Ising model on the square lattice, with J₁, J₂, J₃, J₅ and J₇

The infinite square lattice consists of the integer points (x, y), with metric R² = x² + y². Each site has a spin σ = ±1, and H = Σ J σᵢσⱼ, counting each pair once, with couplings labelled by symmetry class.

class | R² | example | pairs per site
1 | 1 | (0,0) to (1,0) | 2
2 | 2 | (0,0) to (1,1) | 2
3 | 4 | (0,0) to (2,0) | 2
5 | 8 | (0,0) to (2,2) | 2
7 | 10 | (0,0) to (3,1) | 4

Bound the ground-state energy per site, E₀, for (J₁, J₂, J₃, J₅, J₇) = (−8, −7, 2, −1, 4), (5, 5, −2, 3, −2), (6, 2, −1, 1, 1), (−6, 3, 1, 6, −5), (3, 3, 1, 2, −3), (6, 1, 1, −1, 1), (10, 5, 4, −1, 1) and (−6, 1, 1, −2, 1).

With spatial averages C = ⟨σᵢσⱼ⟩, the energy per site is E = 2J₁C₁ + 2J₂C₂ + 2J₃C₃ + 2J₅C₅ + 4J₇C₇. An inequality that holds in every state of a small cluster can be averaged over all the cluster's symmetry images. That makes it a linear constraint on these moments in any configuration, periodic or not. Below, a, b, c, … are the values on a cluster's sites, in order, and brackets give the classes of their pairs. Each step adds a constraint that the last optimum violates, and minimizes E again. The steps were picked from a wider search, with the final certificate known.

For (−8, −7, 2, −1, 4), E = −16C₁ − 14C₂ + 4C₃ − 2C₅ + 16C₇. Term by term, E ≥ −52 at the moments (C₁, C₂, C₃, C₅, C₇) = (1, 1, −1, 1, −1).
On the straight row a (0,0), b (1,0), c (2,0) [ab, bc in class 1; ac in 3], ⟨(a−b+c)²⟩ = 3 − 4C₁ + 2C₃ ≥ 1, as the sum is odd, so L₁ = 1 − 2C₁ + C₃ ≥ 0. It was −2 at the last optimum; now linear programming gives E ≥ −44 at (1, 1, 1, 1, −1).
On the triangle a (1,0), b (3,0), c (0,1) [ac in 2; ab in 3; bc in 7], (b+c−a)² ≥ 1 gives L₂ = 1 − C₂ − C₃ + C₇ ≥ 0. It was −2; now E ≥ −36 at (0, 1, −1, 1, −1).
On (1,0), (0,1), (3,2) [ab in 2; ac in 5; bc in 7], (b+c−a)² ≥ 1 gives L₃ = 1 − C₂ − C₅ + C₇ ≥ 0. It was −2; now E ≥ −32 at (0, 1, −1, −1, −1).
On (0,0), (3,1), (1,3) [bc in 5; ab, ac in 7], (a+b+c)² ≥ 1 gives L₄ = 1 + C₅ + 2C₇ ≥ 0. It was −2; now E ≥ −76/3 at (1/3, 1, −1/3, −1/3, −1/3).
On (0,0), (1,1), (2,2) [ab, bc in 2; ac in 5], (a−b+c)² ≥ 1 gives L₅ = 1 − 2C₂ + C₅ ≥ 0. It was −4/3; now E ≥ −23 at (1/2, 1/2, 0, 0, −1/2).
The certificate is E + 23 = 8L₁ + 4L₂ + (13/2)L₃ + (11/4)L₄ + (7/4)L₅, in which no term is negative. From above, a search of periodic cells suggests σ = −1 only where x − y ≡ 0, 1, 2, 3 mod 8 (8-site cell). Per cell 4 of 16, 4 of 16, 8 of 16, 8 of 16 and 24 of 32 pairs are antiparallel, which matches the optimum, so E₀ = −23.
Relative to the ordering energy (a uniformly random configuration’s energy minus this one’s), 23, the gap went 126%, 91%, 57%, 39%, 10%, 0, and dropping one constraint reopens it to 52% (L₁), 17% (L₂), 57% (L₃), 16% (L₄) or 10% (L₅). For general couplings the multipliers are −J₁ on L₁, −J₁ − 2J₃ on L₂, (J₁ − J₂ + 2J₃ − 2J₅ + 2J₇)/2 on L₃, (J₁ + J₂ + 2J₃ + 2J₅ + 6J₇)/4 on L₄ and (J₁ − 3J₂ + 2J₃ + 2J₅ − 2J₇)/4 on L₅. Varying J₃ alone, the proof holds for −3/2 ≤ J₃ ≤ 4.

For (5, 5, −2, 3, −2), E = 10C₁ + 10C₂ − 4C₃ + 6C₅ − 8C₇. With L₁ to L₅, E ≥ −38 at (−1, −1, 1, −1, 1).
On the sites of L₅, (a+b+c)² ≥ 1 gives L₆ = 1 + 2C₂ + C₅ ≥ 0. It was −2; now E ≥ −28 at (−1, 0, 1, −1, 1).
On (0,0), (1,0), (0,1) [ab, ac in 1; bc in 2], (a+b+c)² ≥ 1 gives L₇ = 1 + 2C₁ + C₂ ≥ 0. It was −1; now E ≥ −23 at (−1/2, 0, 1, −1, 1).
On the sites of L₄, (b+c−a)² ≥ 1 gives L₈ = 1 + C₅ − 2C₇ ≥ 0. It was −2; now E ≥ −16 at (0, −1, 1, 1, 1).
On the sites of L₂, (a−b+c)² ≥ 1 gives L₉ = 1 + C₂ − C₃ − C₇ ≥ 0. It was −2; now E ≥ −15 at (−1/2, 0, 1, −1, 0).
On (0,0), (2,0), (0,2) [ab, ac in 3; bc in 5], (b+c−a)² ≥ 1 gives L₁₀ = 1 − 2C₃ + C₅ ≥ 0. It was −2; now E ≥ −38/3 at (−1/3, −1/3, 1/3, −1/3, 1/3).
The certificate is E + 38/3 = (5/3)L₆ + 5L₇ + (19/6)L₈ + (5/3)L₉ + (7/6)L₁₀. Take σ = −1 only where 3x + y ≡ 0, 1, 2 mod 6 (6-site cell). Per cell 8 of 12, 8 of 12, 4 of 12, 8 of 12 and 8 of 24 pairs are antiparallel, which matches the optimum, so E₀ = −38/3.
Relative to the ordering energy, 38/3, the gap went 200%, 121%, 82%, 26%, 18%, 0, and dropping one constraint reopens it to 26% (L₆), 53% (L₇), 50% (L₈), 26% (L₉) or 18% (L₁₀). As C₅ = −1/3 + (1/3)L₆ + (1/3)L₈ − (2/3)L₉ + (1/3)L₁₀, any configuration within ε of E₀ has −1/3 − (2/5)ε ≤ C₅ ≤ −1/3 + (2/7)ε.

For (6, 2, −1, 1, 1), E = 12C₁ + 4C₂ − 2C₃ + 2C₅ + 4C₇. With L₁ to L₁₀, E ≥ −28/3 at (−2/3, 1/3, 1/3, −1/3, −1/3).
The certificate is E + 28/3 = (4/3)L₂ + (4/3)L₄ + (1/3)L₅ + 6L₇ + (1/3)L₁₀. Take σ = −1 only where 3x + 2y ≡ 0, 1, 2 mod 6 (6-site cell). Per cell 10 of 12, 4 of 12, 4 of 12, 8 of 12 and 16 of 24 pairs are antiparallel, which matches the optimum, so E₀ = −28/3.
Relative to the ordering energy, 28/3, dropping one constraint reopens the gap to 7.1% (L₂), 29% (L₄), 7.1% (L₅), 114% (L₇) or 7.1% (L₁₀). The simpler choice of σ = −1 only where y ≡ 0 mod 2 (2-site cell) has moments (0, −1, 1, 1, −1), so the certificate's nonzero term is L₅ = 4, and it lies (1/3)·4 = 4/3 above the lower bound.

For (−6, 3, 1, 6, −5), E = −12C₁ + 6C₂ + 2C₃ + 12C₅ − 20C₇. With L₁ to L₁₀, E ≥ −20 at (2/3, −1/3, 1/3, −1/3, 1/3).
On the sites of L₇, (b+c−a)² ≥ 1 gives L₁₁ = 1 − 2C₁ + C₂ ≥ 0. It was −2/3; now E ≥ −18 at (1/2, 0, 0, −1, 0).
The certificate is E + 18 = 3L₁ + (3/2)L₆ + 10L₈ + (1/2)L₁₀ + 3L₁₁. Take σ = −1 only where y ≡ 0, 1 mod 4 (4-site cell). Per cell 2 of 8, 4 of 8, 4 of 8, 8 of 8 and 8 of 16 pairs are antiparallel, which matches the optimum, so E₀ = −18.
Relative to the ordering energy, 18, the gap went 11%, 0, and dropping one constraint reopens it to 11% (L₁), 11% (L₆), 111% (L₈) or 11% (L₁₁). Dropping just L₁₀ costs nothing. For general couplings the multipliers are (2J₃ + 4J₅ + 4J₇ − J₁ − 2J₂)/2 on L₁, (J₁ + 2J₂ + 2J₃ + 4J₅ + 4J₇)/4 on L₆, −2J₇ on L₈, (4J₅ + 4J₇ − J₁ − 2J₂ − 2J₃)/4 on L₁₀ and (2J₂ − J₁ − 2J₃ − 4J₅ − 4J₇)/2 on L₁₁. Varying J₅ alone, the proof holds for 11/2 ≤ J₅ ≤ 15/2.

For (3, 3, 1, 2, −3), E = 6C₁ + 6C₂ + 2C₃ + 4C₅ − 12C₇. With L₁ to L₁₁, E ≥ −16 at (0, −1, −1, 1, 1).
On (0,0), (3,1), (0,2) [ac in 3; ab, bc in 7], (a−b+c)² ≥ 1 gives L₁₂ = 1 + C₃ − 2C₇ ≥ 0. It was −2; now E ≥ −21/2 at (−1/4, −1/2, 0, 0, 1/2).
On the centred square a (0,−1), b (−1,0), c (0,0), d (1,0), e (0,1) [ac, bc, cd, ce in 1; ab, ad, be, de in 2; ae, bd in 3], ⟨(a+b+c+d+e)²⟩ = 5 + 8C₁ + 8C₂ + 4C₃ ≥ 1, so L₁₃ = 1 + 2C₁ + 2C₂ + C₃ ≥ 0. It was −1/2; now E ≥ −48/5 at (−2/5, −1/5, 1/5, 1/5, 3/5).
On a (0,0), b (1,0), c (1,1), d (3,1), e (0,2) [ab, bc in 1; ac, ce in 2; ae, cd in 3; bd, be in a further class 4, with R² = 5; ad, de in 7], ⟨(a+b+c−d+e)²⟩ = 5 + 4C₁ + 4C₂ − 4C₇ ≥ 1, so L₁₄ = 1 + C₁ + C₂ − C₇ ≥ 0. It was −1/5; now E ≥ −9 at (−1/2, 0, 0, 0, 1/2).
The certificate is E + 9 = 4L₈ + (1/2)L₁₂ + (3/2)L₁₃ + 3L₁₄. Take σ = −1 only where 3x − y ≡ 0, 1, 3, 6 mod 8 (8-site cell). Per cell 8 of 16, 12 of 16, 8 of 16, 8 of 16 and 8 of 32 pairs are antiparallel, and the moments are (0, −1/2, 0, 0, 1/2), so E₀ = −9.
Relative to the ordering energy, 9, the gap went 78%, 17%, 6.7%, 0, and dropping one constraint reopens it to 44% (L₈), 11% (L₁₂), 11% (L₁₃) or 6.7% (L₁₄). The simpler choice of σ = −1 only where 3x + y ≡ 0, 1, 2 mod 6 (6-site cell) has moments (−1/3, −1/3, 1/3, −1/3, 1/3), so the certificate's nonzero term is L₁₂ = 2/3, and it lies (1/2)·(2/3) = 1/3 above the lower bound.

For (6, 1, 1, −1, 1), E = 12C₁ + 2C₂ + 2C₃ − 2C₅ + 4C₇. With L₁ to L₁₄, E ≥ −11 at (−3/4, 1/2, −1/2, 0, −1/2).
On the sites of L₁₂, (a+b+c)² ≥ 1 gives L₁₅ = 1 + C₃ + 2C₇ ≥ 0. It was −1/2; now E ≥ −54/5 at (−4/5, 3/5, −3/5, 1/5, −1/5).
On the sites of L₁, (a+b+c)² ≥ 1 gives L₁₆ = 1 + 2C₁ + C₃ ≥ 0. It was −6/5; now E ≥ −46/5 at (−3/5, 1/5, 1/5, 1/5, −3/5).
On (0,0), (1,0), (3,1) [ab in 1; bc in 4; ac in 7], (a+b+c)² ≥ 1 gives 1 + C₁ + C₇ + C₄ ≥ 0. On a (0,0), b (1,0), c (0,1), d (2,1), e (−1,2) [ab, ac in 1; bc, bd, ce in 2; cd in 3; ad, ae in 4; be in 5; de in 7], ⟨(a+b+c−d−e)²⟩ = 5 + 4C₁ − 2C₂ − 2C₃ − 2C₅ + 2C₇ − 4C₄ ≥ 1, so 2 + 2C₁ − C₂ − C₃ − C₅ + C₇ − 2C₄ ≥ 0. Adding these two with weights 2 and 1 cancels C₄ and leaves L₁₇ = 4 + 4C₁ − C₂ − C₃ − C₅ + 3C₇ ≥ 0. It was −4/5; now E ≥ −9 at (−1/2, 0, 0, 1/2, −1/2).
On a (0,0), b (1,0), c (0,1), d (1,1), e (2,2) [ab, ac, bd, cd in 1; ad, bc, de in 2; be, ce in 4; ae in 5], ⟨(a+b+c+d−e)²⟩ = 5 + 8C₁ + 2C₂ − 2C₅ − 4C₄ ≥ 1, so 2 + 4C₁ + C₂ − C₅ − 2C₄ ≥ 0. On a (0,0), b (1,0), c (2,0), d (−1,1), e (0,1) [ab, ae, bc, de in 1; ad, be in 2; ac in 3; bd, ce in 4; cd in 7], ⟨(a+b+c+d+e)²⟩ = 5 + 8C₁ + 4C₂ + 2C₃ + 2C₇ + 4C₄ ≥ 1, so 2 + 4C₁ + 2C₂ + C₃ + C₇ + 2C₄ ≥ 0. Adding these two cancels C₄ and leaves L₁₈ = 4 + 8C₁ + 3C₂ + C₃ − C₅ + C₇ ≥ 0. It was −1; now E ≥ −8 at (−1/2, 1/4, 0, 1/4, −1/2).
The certificate is E + 8 = (1/2)L₃ + (1/2)L₁₅ + L₁₆ + (1/2)L₁₇ + L₁₈. Take σ = −1 only at (0,0), (2,0), (0,1), (3,1), (1,2), (0,3), (0,4), (1,4), with periods (2,2), (4,−4) (16-site cell). Per cell 24 of 32, 12 of 32, 16 of 32, 12 of 32 and 48 of 64 pairs are antiparallel, which matches the optimum, so E₀ = −8.
Relative to the ordering energy, 8, the gap went 38%, 35%, 15%, 13%, 0, and dropping one constraint reopens it to 4.4% (L₃), 1.7% (L₁₅), 5.8% (L₁₆), 2.8% (L₁₇) or 13% (L₁₈). As C₁ = −1/2 − (1/8)L₃ − (1/8)L₁₅ + (1/4)L₁₆ + (1/8)L₁₇, any configuration within ε of E₀ has −1/2 − (1/4)ε ≤ C₁ ≤ −1/2 + (1/4)ε.

For (10, 5, 4, −1, 1), E = 20C₁ + 10C₂ + 8C₃ − 2C₅ + 4C₇. With L₁ to L₁₈, E ≥ −12 at (−1/3, 0, −1/3, 2/3, −1/3).
On a (0,0), b (1,0), c (0,1), d (1,1), e (2,1), f (1,2), g (2,2), add these lines, whose means follow the arrows:
  2(bd + cd + de + df) + ab + ac + eg + fg → 12C₁
  ad + bc + be + cf + dg + ef → 6C₂
  bf + ce → 2C₃
  −ag → −C₅
Over 2⁷ states the least sum is −5, so L₁₉ = 5 + 12C₁ + 6C₂ + 2C₃ − C₅ ≥ 0. It was −1/3; now E ≥ −82/7 at (−2/7, 0, −3/7, 5/7, −2/7).
On a (0,0), b (1,0), c (2,0), d (0,1), e (1,1), f (2,1), g (0,2), k (1,2), l (2,2), add:
  2(ab + ad + bc + be + cf + de + dg + ef + ek + fl + gk + kl) → 24C₁
  2(bd + bf + dk + fk) → 8C₂
  2(bk + df) + ac + ag + cl + gl → 8C₃
  −2(al + cg) → −4C₅
Over 2⁹ states the least sum is −12, so L₂₀ = 3 + 6C₁ + 2C₂ + 2C₃ − C₅ ≥ 0. It was −2/7; now E ≥ −34/3 at (−1/3, 0, −1/3, 1/3, −1/3).
The certificate is E + 34/3 = (5/3)L₁₃ + 2L₁₅ + (1/3)L₁₆ + (2/3)L₁₉ + (4/3)L₂₀. Take σ = −1 only where 2x − y ≡ 0, 1, 4 mod 6 (6-site cell). Per cell 8 of 12, 6 of 12, 8 of 12, 4 of 12 and 16 of 24 pairs are antiparallel, which matches the optimum, so E₀ = −34/3.
Relative to the ordering energy, 34/3, the gap went 5.9%, 3.4%, 0, and dropping one constraint reopens it to 15% (L₁₃), 12% (L₁₅), 1.5% (L₁₆), 2.4% (L₁₉) or 3.4% (L₂₀). The simpler choice of σ = −1 only where x − y ≡ 0, 1 mod 4 (4-site cell) has moments (0, 0, −1, 1, 0), so the certificate's nonzero term is L₁₉ = 2, and it lies (2/3)·2 = 4/3 above the lower bound.

For (−6, 1, 1, −2, 1), E = −12C₁ + 2C₂ + 2C₃ − 4C₅ + 4C₇. With L₁ to L₂₀, E ≥ −32/3 at (1/3, −1/3, −1/3, 1, −1/3).
On the sites of L₁₃, ⟨(a+b−c+d+e)²⟩ = 5 − 8C₁ + 8C₂ + 4C₃ ≥ 1, so L₂₁ = 1 − 2C₁ + 2C₂ + C₃ ≥ 0. It was −2/3; now E ≥ −10 at (1/2, 0, 0, 1, 0).
On a (0,0), b (1,0), c (2,0), d (0,1), e (1,1), f (2,1), g (0,2) [ab, ad, bc, be, cf, de, dg, ef in 1; ae, bd, bf, ce, eg in 2; ac, ag, df in 3; af, bg, cd, fg in 4; cg in 5], ⟨(b+d+f+g−a−c−e)²⟩ = 7 − 12C₁ + 6C₂ + 2C₃ − 2C₅ ≥ 1, so L₂₂ = 3 − 6C₁ + 3C₂ + C₃ − C₅ ≥ 0. It was −1; now E ≥ −48/5 at (3/5, 1/5, 1/5, 1/5, −3/5).
On a (1,−1), b (0,0), c (1,0), d (2,0), e (1,1), f (3,1), g (0,2), add:
  −(ac + bc + cd + ce) → −4C₁
  de − (df + eg) → −C₂
  −ef → −C₃
  −dg → −C₅
  ag + bf + fg → 3C₇
Over 2⁷ states the least sum is −4, so L₂₃ = 4 − 4C₁ − C₂ − C₃ − C₅ + 3C₇ ≥ 0. It was −4/5; now E ≥ −37/4 at (1/2, 1/8, 0, 3/8, −1/2).
On a cluster of 10 sites, optimized weights (not listed), checked on all 2¹⁰ states, give L₂₄ = 9 − 18C₁ + 7C₂ + 3C₃ − 3C₅ + 2C₇ ≥ 0. It was −5/4; now E ≥ −17/2 at (1/2, 1/4, 0, 1/4, −1/2).
The certificate is E + 17/2 = (1/4)L₁ + (81/40)L₃ + (1/8)L₁₅ + (7/40)L₂₃ + (3/5)L₂₄. Take σ = −1 only at (0,0), (1,0), (0,1), (1,1), (2,1), (3,1), (1,2), (1,3), with periods (2,2), (4,−4) (16-site cell). Per cell 8 of 32, 12 of 32, 16 of 32, 12 of 32 and 48 of 64 pairs are antiparallel, which matches the optimum, so E₀ = −17/2.
Relative to the ordering energy, 17/2, the gap went 25%, 18%, 13%, 8.8%, 0, and dropping one constraint reopens it to 1.4% (L₁), 19% (L₃), 0.39% (L₁₅), 1.0% (L₂₃) or 8.8% (L₂₄). As C₇ = −1/2 − (1/4)L₁ − (1/8)L₃ + (3/8)L₁₅ + (1/8)L₂₃, any configuration within ε of E₀ has −1/2 − ε ≤ C₇ ≤ −1/2 + 3ε.

The searches whose results were kept took 1 s.